The three lowest [3,1]P° levels of four electrons on a many-valley donor of charge 6, by Lehmann's method

In an isotropic effective-mass model, four electrons with spin and valley labels are bound to a fixed charge Z = 6. In the continuum and in effective hartree, H = Σᵢ(pᵢ²/2 − 6/rᵢ) + Σᵢ<ⱼ 1/rᵢⱼ. The sector [3,1]P° has an orbital function of Young symmetry [3,1] (three electrons can share an orbital, but not four), L = 1 and odd parity, with multiplets at E₁ ≤ E₂ ≤ …. Enclose E₁, E₂ and E₃.

Bounds and ranges are rounded outwards (lower ends down, upper ends up), with c and η rounded up. Gaps and the last table's ranges come from the printed numbers.

For a large nuclear charge Z, first-order perturbation theory gives:
order as Z → ∞ | configuration | energy | at Z = 6
1 | 1s³2p | −(13/8)Z² + 2.5863Z | −42.98
2 | 1s³3p | −(14/9)Z² + 2.1969Z | −42.82
3 | 1s³4p | −(49/32)Z² + 2.0577Z | −42.78
4 | 1s³5p | −(38/25)Z² + 1.9925Z | −42.77

Lehmann's method needs a proved count of the [3,1]P° levels below some ρ. Bazley's inequality 1/r₁₂ ≥ P(P r₁₂ P)⁻¹P gives solvable Hamiltonians below H, where P projects on pairs from a set of hydrogenic and compact Slater-type orbitals. All omitted orbitals of each l are lowered to the first of them (marked ≥) and feel no repulsion, so the lowest state that uses one is infinitely degenerate, and caps every bound.
orbitals | states | cap (core + omitted orbitals) | E₁ ≥ | E₂ ≥ | E₃ ≥ | E₄ ≥
no repulsion | – | – | −58.5 | −56 | −55.125 | −54.72
1s, 2p–5p | 108 | [3]S + ≥6p at −46.218 | −46.967 | −46.254 | −46.218 | −46.218
1s, 2p–7p | 348 | [3]S + ≥8p at −45.997 | −46.964 | −46.251 | −46.011 | −45.997
1s, 2p–7p + 2 compact | 1120 | [3]S + ≥8p at −44.729 | −45.702 | −44.985 | −44.744 | −44.729
1s, 2p–7p + 5 compact | 4424 | [3]S + ≥8p at −44.227 | −45.181 | −44.478 | −44.240 | −44.227
1s, 2p–7p + 9 compact | 13542 | [3]S + ≥8p at −44.055 | −44.986 | −44.299 | −44.065 | −44.055
1s, 2p–7p + 14 compact | 36918 | [3]S + ≥8p at −43.989 | −44.903 | −44.228 | −43.997 | −43.989

From above, 500 Gaussians exp(−Σ aᵢⱼ rᵢ·rⱼ) times one component of a vector u, with u linear in the rᵢ, projected on [3,1]P°, give E₁ ≤ −44.72104, E₂ ≤ −44.0654 and E₃ ≤ −43.838. E₁ and E₂ are at least 0.49 apart; E₂ and E₃ are at least 0.068 apart; E₃ and E₄ aren't yet separated. So exactly two levels lie below ρ = −43.997, and this method can't improve E₃ from below.

If (H − x)(H − ρ)/(H + c) is negative on a j-dimensional trial space, with H + c > 0, at least j levels lie between x and ρ. For normalized Ritz vectors ψᵢ with values Uᵢ, the inverse is needed only on Rᵢ = (H − Uᵢ)ψᵢ, and only from above (Goerisch). Split H into kinetic and potential energy, T + V. In this sector H ≥ −44.903, so a dilation gives 0.88T + V ≥ −44.903/0.88. Hence H + c ≥ 0.12(T + 4) for c = 51.51 ≥ 0.12 × 4 + 44.903/0.88. Heat kernels then give a matrix η ≥ ⟨Rᵢ,(T + 4)⁻¹Rⱼ⟩. As (ρ + c)/0.12 ≤ 62.7, level i loses about 62.7ηᵢᵢ/(ρ − Uᵢ) while that is well below the spacings. Otherwise a higher vector's loss can drag down the levels beneath it. The proved bounds solve the whole 2×2 problem, in ball arithmetic.
25 Gaussians (3.8 s):
  U₁ = −44.658, ‖R₁‖² = 263, η₁₁ = 0.0492, proved E₁ ≥ −51.40
  U₂ = −44.00434, ‖R₂‖² = 295, η₂₂ = 0.0590, proved E₂ ≥ −47.44
70 Gaussians (15 s):
  U₁ = −44.714, ‖R₁‖² = 118, η₁₁ = 0.00600, proved E₁ ≥ −46.96
  U₂ = −44.0599, ‖R₂‖² = 113, η₂₂ = 0.00470, proved E₂ ≥ −45.15
200 Gaussians (95 s):
  U₁ = −44.7206, ‖R₁‖² = 37.7, loss ≈ 62.7 × 4.30×10⁻⁴/0.724 = 0.037, proved E₁ ≥ −44.7599
  U₂ = −44.0651, ‖R₂‖² = 38.4, loss ≈ 62.7 × 3.81×10⁻⁴/0.0681 = 0.35, proved E₂ ≥ −44.397
500 Gaussians (600 s):
  U₁ = −44.72104, ‖R₁‖² = 10.7, loss ≈ 62.7 × 3.28×10⁻⁵/0.724 = 0.0028, proved E₁ ≥ −44.72389
  U₂ = −44.0654, ‖R₂‖² = 11.1, loss ≈ 62.7 × 2.77×10⁻⁵/0.0684 = 0.025, proved E₂ ≥ −44.0907

Lower bounds with 500 Gaussians, and gaps relative to binding energies of about 1.17 and 0.514:
method | E₁ | E₂
comparison Hamiltonian | −44.903 (16%) | −44.228 (32%)
Lehmann without the weight 1/(H + c) | −207 (14000%) | −59.6 (3000%)
one vector, ρ = the next comparison level | −44.72508 (0.35%) | −44.0907 (4.9%)
one vector, ρ = the bound just proved for the level above | −44.72426 (0.28%) | −44.0907 (4.9%)
both vectors together | −44.72389 (0.24%) | −44.0907 (4.9%)
For E₁, moving ρ from −44.228 to −43.997 by including the higher vector narrows the gap by a factor of 1.4.

The [3,1]P° continuum starts at the lowest [3]S level of three electrons, which a separate calculation puts in [−43.5517, −43.5516]. The best enclosures follow, with each binding energy also written as 4.5/ν². The last two columns are the trial states', and uncertified.
i | Eᵢ | Eᵢ − E₁ | binding | ν | ⟨Σrᵢ⟩ | repulsion
1 | [−44.72389, −44.72104] | 0 | [1.1693, 1.1723] | [1.9592, 1.9618] | 2.44 | 11.98
2 | [−44.0907, −44.0654] | [0.630, 0.659] | [0.513, 0.540] | [2.886, 2.962] | 4.90 | 10.67
3 | [−43.997, −43.838] | [0.72, 0.89] | [0.28, 0.45] | [3.16, 4.01] | 8.36 | 10.22